The lowest S° level of four bosons on a centre of charge 18: Temple's bound with correlated Gaussians

Four identical spinless bosons of unit mass and charge −1 move around a fixed charge Z = 18. In the continuum and in atomic units, H = Σᵢ(pᵢ²/2 − 18/rᵢ) + Σᵢ<ⱼ 1/rᵢⱼ. The sector S° has L = 0 and odd parity, with multiplets at E₁ ≤ E₂ ≤ …. Enclose E₁.

Bounds and ranges are rounded outwards (lower ends down, upper ends up), with c and η rounded up, and ρ − U down. The tables' gaps and shares come from the printed numbers.

Without repulsion S° begins with 1s2p3p4p and 1s2p3d4d at −230.625. With hydrogenic orbitals of charge ζ, the repulsion in 1s2p3p4p S° is, in Slater integrals, F⁰(1s,2p) + G¹(1s,2p)/3 + F⁰(1s,3p) + G¹(1s,3p)/3 + F⁰(1s,4p) + G¹(1s,4p)/3 + F⁰(2p,3p) − F²(2p,3p)/5 − G⁰(2p,3p) + G²(2p,3p)/5 + F⁰(2p,4p) − F²(2p,4p)/5 − G⁰(2p,4p) + G²(2p,4p)/5 + F⁰(3p,4p) − F²(3p,4p)/5 − G⁰(3p,4p) + G²(3p,4p)/5 ≈ (59/243 + 112/6561 + 1783/16384 + 297/65536 + 0.06152 + 0.001844 + 0.09394 − 2022/390625 − 0.009909 + 0.002265 + 1457/26244 − 13/6561 − 560/177147 + 8.008×10⁻⁴ + 0.04749 − 0.003290 − 0.004428 + 0.001061)ζ ≤ 0.6098ζ. So E₁ ≤ (205/288)(ζ² − 36ζ) + 0.6098ζ, or −219.779 at ζ = 17.57. Temple's inequality needs a proved ρ ≤ E₂ above the trial energy U, and −230.625 falls 11 short of this one. Bazley's inequality 1/r₁₂ ≥ P(P r₁₂ P)⁻¹P gives solvable Hamiltonians below H, where P projects on pairs from a set of hydrogenic and compact Slater-type orbitals. All omitted orbitals of each l are lowered to the first of them (marked ≥) and feel no repulsion, so the lowest state that uses one is infinitely degenerate, and caps every bound.
orbitals | states | cap (core + omitted orbitals) | E₁ ≥ | E₂ ≥
no repulsion | – | – | −230.625 | −230.625
1s, 2p–4p, 3d–4d | 26 | Pᵉ + ≥5p at −220.286 | −221.604 | −220.983
1s, 2p–4p, 3d–4d + 5 compact | 240 | Pᵉ + ≥5p at −219.356 | −220.536 | −220.209
1s, 2p–5p, 3d–5d + 5 compact | 592 | P° + ≥4f, ≥4f at −218.384 | −220.466 | −220.132
1s, 2p–5p, 3d–5d + 9 compact | 1735 | P° + ≥4f, ≥4f at −218.336 | −220.359 | −219.989
1s, 2p–5p, 3d–5d + 25 compact | 24622 | P° + ≥4f, ≥4f at −218.283 | −220.253 | −219.862
1s, 2p–6p, 3d–6d, 4f + 25 compact | 38861 | Pᵉ + ≥7p at −216.018 | −220.250 | −219.835
We take ρ = −219.835.

Let ψ be a normalized sum of Gaussians exp(−Σ aᵢⱼ rᵢ·rⱼ) times u·(v × w), with u, v and w linear in the rᵢ, projected on S°. Put U = ⟨H⟩, R = (H − U)ψ and σ = ‖R‖. No spectrum lies between E₁ and ρ, so ⟨(H − E₁)(H − ρ)⟩ ≥ 0, which is Temple's E₁ ≥ U − σ²/(ρ − U). Gaussians lack cusps, so it can pay to discount R at high momenta. Inserting a weight 1/(H + c) > 0 replaces σ² by (ρ + c)⟨R,(H + c)⁻¹R⟩. Split H into kinetic and potential energy, T + V. In this sector H ≥ −220.25, so a dilation gives 0.96T + V ≥ −220.25/0.96. Hence H + c ≥ 0.04(T + 40) for c = 231.1 ≥ 0.04 × 40 + 220.25/0.96. As (ρ + c)/0.04 ≤ 282, the weighted bound is E₁ ≥ U − 282η/(ρ − U), for any η ≥ ⟨R,(T + 40)⁻¹R⟩. In ball arithmetic, with gaps relative to a binding energy of about 7.53:
Gaussians | U | ρ − U | σ² | Temple | η | weighted | its gap | seconds
1 | −194.81 | not positive | 30000 | no bound | 22.3 | no bound | – | 0.1
8 | −219.938 | 0.103 | 10700 | −104104 | 0.178 | −708 | 6500% | 1.5
30 | −220.147 | 0.312 | 2640 | −8682 | 0.0110 | −230.09 | 132% | 10
80 | −220.1711 | 0.336 | 1010 | −3227 | 0.00266 | −222.41 | 30% | 48
200 | −220.17409 | 0.339 | 481 | −1640 | 3.82×10⁻⁴ | −220.492 | 4.2% | 260
450 | −220.174427 | 0.339 | 157 | −684 | 5.36×10⁻⁵ | −220.2191 | 0.59% | 1300

To get η, use 1/(T + 40) ≤ 2.61 Σ t·exp(−tT) over t = 0.01, 0.001, …. For three of the bases, here is ⟨R,exp(−tT)R⟩ with its rounded share of the sum. At all smaller t it's replaced by σ².
t | eight Gaussians | 80 Gaussians | 450 Gaussians
0.01 | 0.975 (14%) | 0.0160 (16%) | 2.92×10⁻⁴ (14%)
0.001 | 19.2 (28%) | 0.333 (33%) | 0.00819 (40%)
10⁻⁴ | 155 (23%) | 2.84 (28%) | 0.0555 (27%)
10⁻⁵ | 1610 (24%) | 14.8 (15%) | 0.226 (11%)
10⁻⁶ | 6190 (9.1%) | 62.6 (6.1%) | 0.845 (4.1%)
10⁻⁷ | – | 194 (1.9%) | 3.93 (1.9%)
10⁻⁸ | – | – | 18.4 (0.90%)
the rest | 10700 (1.8%) | 1010 (1.1%) | 157 (0.85%)

The last bound loses 282 × 5.36×10⁻⁵/0.339 = 0.0446, where Temple's loses 157/0.339 = 463. Down the ladder the residual's effective kinetic energy σ²/η runs 1300, 60000, 240000, 380000, 1.3×10⁶, 2.9×10⁶, against ⟨T⟩ ≈ 220. The earlier U lie 1.1, 1.3, 2.5, 1.3 and 0.88 times their η above the last U, whereas the bound has to allow for an error of 832η. The weighted bound first beats the comparison's −220.250 at 450 Gaussians. With ρ = −230.625, −220.983 or −220.209 there would be no bound. Choosing the share of T and c afresh, the last gap would be 4.6% with ρ = −220.132, 1.1% with ρ = −219.989, 0.64% with ρ = −219.862 and 0.50% if ρ reached −219.767, a separate upper bound on E₂.

Thus −220.2191 ≤ E₁ ≤ −220.174427, with the lower bound from the weighted column at 450 Gaussians. Only a core of unnatural parity couples with a free boson to S°. The S° continuum starts at the lowest Pᵉ level of three bosons, which a separate calculation puts in [−212.643, −212.641]. So E₁ is bound by 7.531 to 7.579. By Eckart, at most (U − E₁)/(ρ − E₁) ≤ 0.0447/0.384 ≤ 0.12 of ψ's weight is in other levels. Uncertified, ψ has ⟨rᵢ⟩ = 0.6433, ⟨rᵢⱼ⟩ = 1.097, ⟨1/rᵢ⟩ = 6.2543 and ⟨1/rᵢⱼ⟩ = 1.660, so ⟨V⟩ = −72 × 6.2543 + 6 × 1.660 ≈ −440.3.

The same method at other charges:
Z | ρ without repulsion | ρ with Bazley's | Gaussians | U | η | weighted
4 | −11.3889 | −9.4467 | 450 | −9.4457650 | 6.96×10⁻⁶ | no bound
6 | −25.625 | −22.3804 | 450 | −22.467591 | 1.16×10⁻⁵ | −22.47155
10 | −71.181 | −65.421 | 450 | −65.592875 | 2.50×10⁻⁵ | −65.6042